Spectral gap of a quantum graph with 14 vertices and 20 wires

The wires are AB, AJ, BD, CM, DE, FH, FI, GH, IK, KL of length 1; AE, BC, BK, CF, DG, EL, FJ, GI, HJ, LN of length 2. The Hamiltonian is −d²/dx², with ψ continuous and outgoing slopes that add up to zero at each vertex, so λ₁ = 0. Bound the gap λ₂. Does deleting a wire raise it or lower it?

Bounds are rounded outwards (lower ones down, upper ones up). Percentages and ratios come from the printed bounds.

Cutting CM or LN disconnects the graph, so rearrangement compares it only with an interval of the same length 30 (Nicaise): λ₂ ≥ π²/900 ≥ 0.0109.

From above, take ψ linear on each wire, with A = −1, B = 0, C = −4, D = 1, E = 3, F = −3, G = −2, H = −3, I = −1, J = −3, K = 3, L = 7, M = −5, N = 12.

wire | ℓ | ∫ψ′² | ∫ψ | ∫ψ²
AB | 1 | 1 | −1/2 | 1/3
AE | 2 | 8 | 2 | 14/3
AJ | 1 | 4 | −2 | 13/3
BC | 2 | 8 | −4 | 32/3
BD | 1 | 1 | 1/2 | 1/3
BK | 2 | 9/2 | 3 | 6
CF | 2 | 1/2 | −7 | 74/3
CM | 1 | 1 | −9/2 | 61/3
DE | 1 | 4 | 2 | 13/3
DG | 2 | 9/2 | −1 | 2
EL | 2 | 8 | 10 | 158/3
FH | 1 | 0 | −3 | 9
FI | 1 | 4 | −2 | 13/3
FJ | 2 | 0 | −6 | 18
GH | 1 | 1 | −5/2 | 19/3
GI | 2 | 1/2 | −3 | 14/3
HJ | 2 | 0 | −6 | 18
IK | 1 | 16 | 1 | 7/3
KL | 1 | 16 | 5 | 79/3
LN | 2 | 25/2 | 19 | 554/3
all | 30 | 189/2 | 1 | 404

With its mean removed, λ₂ ≤ (189/2)/(404 − 1²/30) = 2835/12119 ≤ 0.2340.

On all such functions, ∫ψ′² − 0.21∫ψ² has the diagonal (2.22, 2.58, 1.65, 2.22, 1.65, 2.58, 1.65, 2.22, 2.22, 1.65, 2.22, 1.65, 0.93, 0.36) and the off-diagonals −1.035 for ℓ = 1 and −0.57 for ℓ = 2. Of its pivots 2.22, 2.10, 1.50, 1.66, 0.626, 2.34, 1.19, 0.776, 0.102, −52.7, 2.23, 1.21, 0.309, 0.052, one is negative, so these functions' gap exceeds 0.21. The rest of a general ψ vanishes at the vertices, adds its energy without a cross term, and costs at least π²/4. By Cauchy–Schwarz, 1/λ₂ ≤ 1/0.21 + 4/π², so λ₂ ≥ 0.1935. Dividing the wires into equal elements, the same two arguments give:

length | nodes | lower | upper | width/upper | time
1 | 24 | 0.2150 | 0.2199 | 2.2% | 1 ms
1/2 | 54 | 0.2157 | 0.2170 | 0.60% | 3 ms
1/4 | 114 | 0.21591 | 0.21622 | 0.14% | 9 ms
1/8 | 234 | 0.215957 | 0.216032 | 0.035% | 50 ms

On a wire of length ℓ, a solution of energy k² is fixed by its end values, which allows an exact count. The number of levels below k² is Σ⌊kℓ/π⌋ plus the number of negative Gaussian pivots of the vertex matrix with diagonal Σ cot kℓ and off-diagonals −1/sin kℓ.

Here every kℓ is below π, so only the pivots count.

k | pivots, A to N | count
0.46472 | 4.74, 4.43, 3.14, 3.49, 1.19, 4.92, 2.32, 1.32, −1.48, 28.3, 4.59, 2.41, 0.606, 4.1×10⁻⁵ | 1
0.46473 | 4.74, 4.43, 3.14, 3.49, 1.19, 4.92, 2.32, 1.32, −1.48, 28.2, 4.59, 2.41, 0.606, −2.3×10⁻⁵ | 2

The count alone gives 0.2159646 ≤ λ₂ ≤ 0.2159740, and its lower bound is 20 times the first one.

Deleting a wire removes both a connection and some length. The same count is repeated for each wire that lies on a loop.

deleted | trial ψ at its vertices | new λ₂ ≥ | new λ₂ ≤ | change of midpoint
AE | −1, 3 | 0.19474 | 0.19475 | −9.8%
BC | 0, −4 | 0.16821 | 0.16822 | −22%
EL | 3, 7 | 0.17115 | 0.17116 | −21%
IK | −1, 3 | 0.13398 | 0.13399 | −38%
KL | 3, 7 | 0.10901 | 0.10902 | −50%
BK | 0, 3 | 0.19269 | 0.19270 | −11%
DG | 1, −2 | 0.19701 | 0.19702 | −8.8%
AJ | −1, −3 | 0.16666 | 0.16667 | −23%
DE | 1, 3 | 0.18268 | 0.18269 | −15%
FI | −3, −1 | 0.17268 | 0.17269 | −20%
AB | −1, 0 | 0.21456 | 0.21457 | −0.65%
BD | 0, 1 | 0.20707 | 0.20708 | −4.1%
CF | −4, −3 | 0.20034 | 0.20035 | −7.2%
GH | −2, −3 | 0.20383 | 0.20384 | −5.6%
GI | −2, −1 | 0.21320 | 0.21321 | −1.3%
FH | −3, −3 | 0.22029 | 0.22030 | +2.0%
FJ | −3, −3 | 0.22313 | 0.22314 | +3.3%
HJ | −3, −3 | 0.22309 | 0.22310 | +3.3%

Among these, the largest rise is 3.3%, for FJ, and the largest fall is 50%, for KL.